Density-matrix conditions for a Möbius ladder with 5 rungs in the attractive Hubbard model

The 10 sites have one orbital each, and the 15 bonds are 1–2–…–10, 1–6, 1–10, 2–7, 3–8, 4–9 and 5–10. The Hamiltonian is H = −t Σ hᵢⱼ + U Σ nᵢ↑nᵢ↓, where hᵢⱼ = Σσ (c†ᵢσ cⱼσ + h.c.) hops along a bond. Here t = 1 and U = −6, so energies are in units of t.

We bound E₀, the lowest energy of this finite lattice model with six electrons and any spin, by minimizing ⟨H⟩ under conditions that every two-electron density matrix obeys. The dual solutions are verified in interval arithmetic.

Bounds are rounded outwards (lower ones down, upper ones up). Gaps, gains and their percentages come from the printed numbers.

The one-electron levels are ±3, ±1.618 (twice) and ±0.618 (twice), so six free electrons close a shell below a gap of 1.000. The best determinant found gives E₀ ≤ −21.037 and a Lanczos vector of spin 0 over 14,400 determinants gives E₀ ≤ −22.555, a correlation energy of 1.518.

Averaged over spin rotations and the 20 permutations of the sites that preserve H, the one- and two-electron density matrices have 177 distinct entries, which fix ⟨H⟩ and are tied by ⟨Σnᵢ⟩ = 6 and ⟨c†c(Σnᵢ − 6)⟩ = 0. Condition D asks for ⟨A†A⟩ ≥ 0 for every combination A of products cc, which gives blocks of 55 singlet and 45 triplet pairs. Alone, it lets all 15 electron pairs take the ground state of two electrons with the one-body terms divided by 5. That energy is at least −6.0802 for a singlet and −0.9237 for a triplet, so E₀ ≥ 15×(−6.0802) = −91.2030.

Q does the same for c†c†, and G for c†c less a constant, with 100 charge and 100 spin operators. T1 and T2 ask for ⟨A†A + AA†⟩ ≥ 0 with A made of ccc or of c†cc, in which three-electron terms cancel; T2 has 1000 spin-½ and 450 spin-3/2 operators. Symmetry splits the blocks further.

conditions | largest block | seconds | E₀ ≥ | gap/correlation energy
DQ | 18 | 0.2 | −91.202 | 4522%
DG | 26 | 0.5 | −23.012 | 30%
DQG | 26 | 0.5 | −23.009 | 30%
DQG + T1 | 83 | 2.3 | −22.989 | 29%
DQG + T2 terms within a bond | 27 | 0.5 | −23.009 | 30%
DQG + T2 terms on any two sites | 72 | 0.9 | −22.893 | 22%
DQG + T1 + T2 | 252 | 32 | −22.713 | 10%

The optima found violate the missing conditions by these lowest eigenvalues, for A with a unit vector of coefficients over distinct products of spin orbitals.

optimum | Q (singlet, triplet) | G (charge, spin) | T1 (spin ½, 3/2) | T2 (spin ½, 3/2)
D | ≥ 0, ≥ 0 | −1.6, −1.8 | −0.21, −0.17 | −1.8, −1.8
DQ | imposed | −1.6, −1.8 | −0.21, −0.17 | −1.8, −1.8
DG | −0.031, ≥ 0 | imposed | −0.043, −0.0031 | −0.098, −0.063
DQG | imposed | imposed | −0.041, −0.0011 | −0.092, −0.056
DQG + T1 | imposed | imposed | imposed | −0.058, −0.036

A most violated T2 operator at the DQG optimum has 2%, 52% and 46% of its weight on one, two and three sites. Of the 0.296 that T1 and T2 gain together, T1 alone brings 7% and T2 within bonds 0%. Taking one block out of DQG lowers its unrounded bound by 67.714 for G's spin block, 0.080 for G's charge block, 0.054 for D's singlets, 0.014 for D's triplets and 0.003 for Q's singlets, and by under 0.001 for Q's triplets. Some of the uncertified optimal moments compare with the symmetry-averaged trial state's as follows.

moment | DQ | DQG | all five | trial state
⟨n₁↑n₁↓⟩ | 1.480 | 0.242 | 0.239 | 0.239
⟨h₁₂⟩ | 0.160 | 0.530 | 0.526 | 0.515
⟨h₁₆⟩ | 0.161 | 0.640 | 0.618 | 0.615
⟨S₁·S₂⟩ | −0.010 | −0.022 | −0.024 | −0.024
⟨S₁·S₆⟩ | −0.010 | −0.028 | −0.028 | −0.029
natural occupation 2 | 0.722 | 1.236 | 1.203 | 1.197
natural occupation 3 | 0.722 | 1.236 | 1.203 | 1.197
natural occupation 4 | 0.626 | 0.493 | 0.523 | 0.520
natural occupation 5 | 0.626 | 0.493 | 0.523 | 0.520

As U varies, the first three rungs give these lower bounds.

U | best determinant | trial spin | E₀ ≤ | DQ | DG | DQG | last gap/correlation energy
−4 | −16.548 | 0 | −18.148 | −61.806 | −18.472 | −18.469 | 20%
1 | −11.572 | 0 | −11.673 | −11.899 | −11.689 | −11.687 | 14%
2 | −10.672 | 0 | −11.052 | −11.627 | −11.115 | −11.104 | 14%
4 | −9.034 | 0 | −10.190 | −11.369 | −10.422 | −10.386 | 17%
8 | −7.430 | 0 | −9.292 | −11.177 | −9.867 | −9.805 | 28%
16 | −6.854 | 0 | −8.612 | −11.056 | −9.548 | −9.472 | 49%